An expectation value from energy bounds for a well between two plateaus

(a) A particle on the line has H = −d²/dx² + V with V = (1/4) tanh³x + 12 tanh²x − (1/2) tanh x (ħ²/2m = 1). E₀ is its lowest energy. Enclose ⟨tanh x⟩₀, the average in the eigenstate of energy E₀.
(b) As in (a), with V = (1/2) tanh³x + 12 tanh²x − (1/2) tanh x.

Bounds are rounded outwards (lower ones down, upper ones up). Gaps and percentages come from the rounded numbers as printed.

(a) Put t = tanh x ∈ (−1, 1), so that t′ = 1 − t² and V = t³/4 + 12t² − t/2, which tends to 49/4 on the left and 47/4 on the right.

If H + λO ≥ e, then E₀ + λ⟨O⟩₀ ≥ e. With an upper bound on E₀, each sign of λ bounds ⟨O⟩₀ from one side. Here O = t. Take ψ = (1 + t/10)φ with φ = sech³x, so that ψ′/φ = −2t²/5 − 3t + 1/10. Averaging over the normalized φ², (n + 6)⟨tⁿ⁺¹⟩ = n⟨tⁿ⁻¹⟩, so ⟨t⟩ = 0, ⟨t²⟩ = 1/7, ⟨t³⟩ = 0, ⟨t⁴⟩ = 1/21 and ⟨t⁵⟩ = 0. Then
  norm = ⟨t²/100 + t/5 + 1⟩ = 1/700 + 1 = 701/700
  kinetic = ⟨4t⁴/25 + 12t³/5 + 223t²/25 − 3t/5 + 1/100⟩ = 4/525 + 223/175 + 1/100 = 2713/2100
  potential = ⟨t⁵/400 + 17t⁴/100 + 529t³/200 + 119t²/10 − t/2⟩ = 17/2100 + 17/10 = 3587/2100
and E₀ ≤ (2713/2100 + 3587/2100)/(701/700) = 2100/701 < 2.9958. That decimal is used below.

For real W(x), integrating ‖ψ′ + Wψ‖² by parts gives H = A†A + U, with A = d/dx + W and U = V + W′ − W². As A†A ≥ 0, H ≥ inf U, and a number lies under U if the difference can be written with no negative term.

With λ = 1/2, V becomes t³/4 + 12t². For W = 74t/25,
  W′ = 74/25 − 74t²/25 and W² = 5476t²/625
  U = t³/4 + 174t²/625 + 74/25
  U − 74/25 = t³/4 + 174t²/625 = t²(t/4 + 174/625) ≥ 0
so H + (1/2)O ≥ 74/25 = 2.96. Hence ⟨O⟩₀ ≥ (74/25 − 2.9958)/(1/2) = −179/2500 > −0.072.

With λ = −1/2, V becomes t³/4 + 12t² − t. For W = 119t/40 − 3/20,
  W′ = 119/40 − 119t²/40 and W² = 14161t²/1600 − 357t/400 + 9/400
  U = t³/4 + 279t²/1600 − 43t/400 + 1181/400
  U − 47/16 = t³/4 + 279t²/1600 − 43t/400 + 3/200 = (t − 1/5)²(t/4 + 425/1584) + (961/158400)(t − 26/31)² ≥ 0
so H − (1/2)O ≥ 47/16 > 2.937. Hence ⟨O⟩₀ ≤ (47/16 − 2.9958)/(−1/2) = 583/5000 < 0.117.

So −0.072 ≤ ⟨tanh x⟩₀ ≤ 0.117, a gap of 50% of the observable's standard deviation (0.378). Numerically (uncertified) ⟨tanh x⟩₀ ≈ 0.0228. On the same scale the lower bound misses it by 25%, and the upper by 25%.

(b) Put t = tanh x ∈ (−1, 1), so that t′ = 1 − t² and V = t³/2 + 12t² − t/2, which tends to 12 on the left and 12 on the right.

Take ψ = (1 + t/15)φ with φ = sech³x, so that ψ′/φ = −4t²/15 − 3t + 1/15. Averaging over the normalized φ², (n + 6)⟨tⁿ⁺¹⟩ = n⟨tⁿ⁻¹⟩, so ⟨t⟩ = 0, ⟨t²⟩ = 1/7, ⟨t³⟩ = 0, ⟨t⁴⟩ = 1/21 and ⟨t⁵⟩ = 0. Then
  norm = ⟨t²/225 + 2t/15 + 1⟩ = 1/1575 + 1 = 1576/1575
  kinetic = ⟨16t⁴/225 + 8t³/5 + 2017t²/225 − 2t/5 + 1/225⟩ = 16/4725 + 2017/1575 + 1/225 = 6088/4725
  potential = ⟨t⁵/450 + 3t⁴/25 + 472t³/225 + 179t²/15 − t/2⟩ = 1/175 + 179/105 = 898/525
and E₀ ≤ (6088/4725 + 898/525)/(1576/1575) = 7085/2364 < 2.9971. That decimal is used below.

With λ = 1/2, V becomes t³/2 + 12t². For W = 35t/12,
  W′ = 35/12 − 35t²/12 and W² = 1225t²/144
  U = t³/2 + 83t²/144 + 35/12
  U − 35/12 = t³/2 + 83t²/144 = t²(t/2 + 83/144) ≥ 0
so H + (1/2)O ≥ 35/12 > 2.916. Hence ⟨O⟩₀ ≥ (35/12 − 2.9971)/(1/2) = −2413/15000 > −0.161.

With λ = −1/2, V becomes t³/2 + 12t² − t. For W = 47t/16 − 5/32,
  W′ = 47/16 − 47t²/16 and W² = 2209t²/256 − 235t/256 + 25/1024
  U = t³/2 + 111t²/256 − 21t/256 + 2983/1024
  U − 29/10 = t³/2 + 111t²/256 − 21t/256 + 67/5120 = (1/2)(t − 1/8)²(t + 1) + (15/256)(t + 3/10)² ≥ 0
so H − (1/2)O ≥ 29/10 = 2.9. Hence ⟨O⟩₀ ≤ (29/10 − 2.9971)/(−1/2) = 971/5000 < 0.195.

So −0.161 ≤ ⟨tanh x⟩₀ ≤ 0.195, a gap of 94% of the observable's standard deviation (0.378). Numerically (uncertified) ⟨tanh x⟩₀ ≈ 0.0178. On the same scale the lower bound misses it by 47%, and the upper by 47%.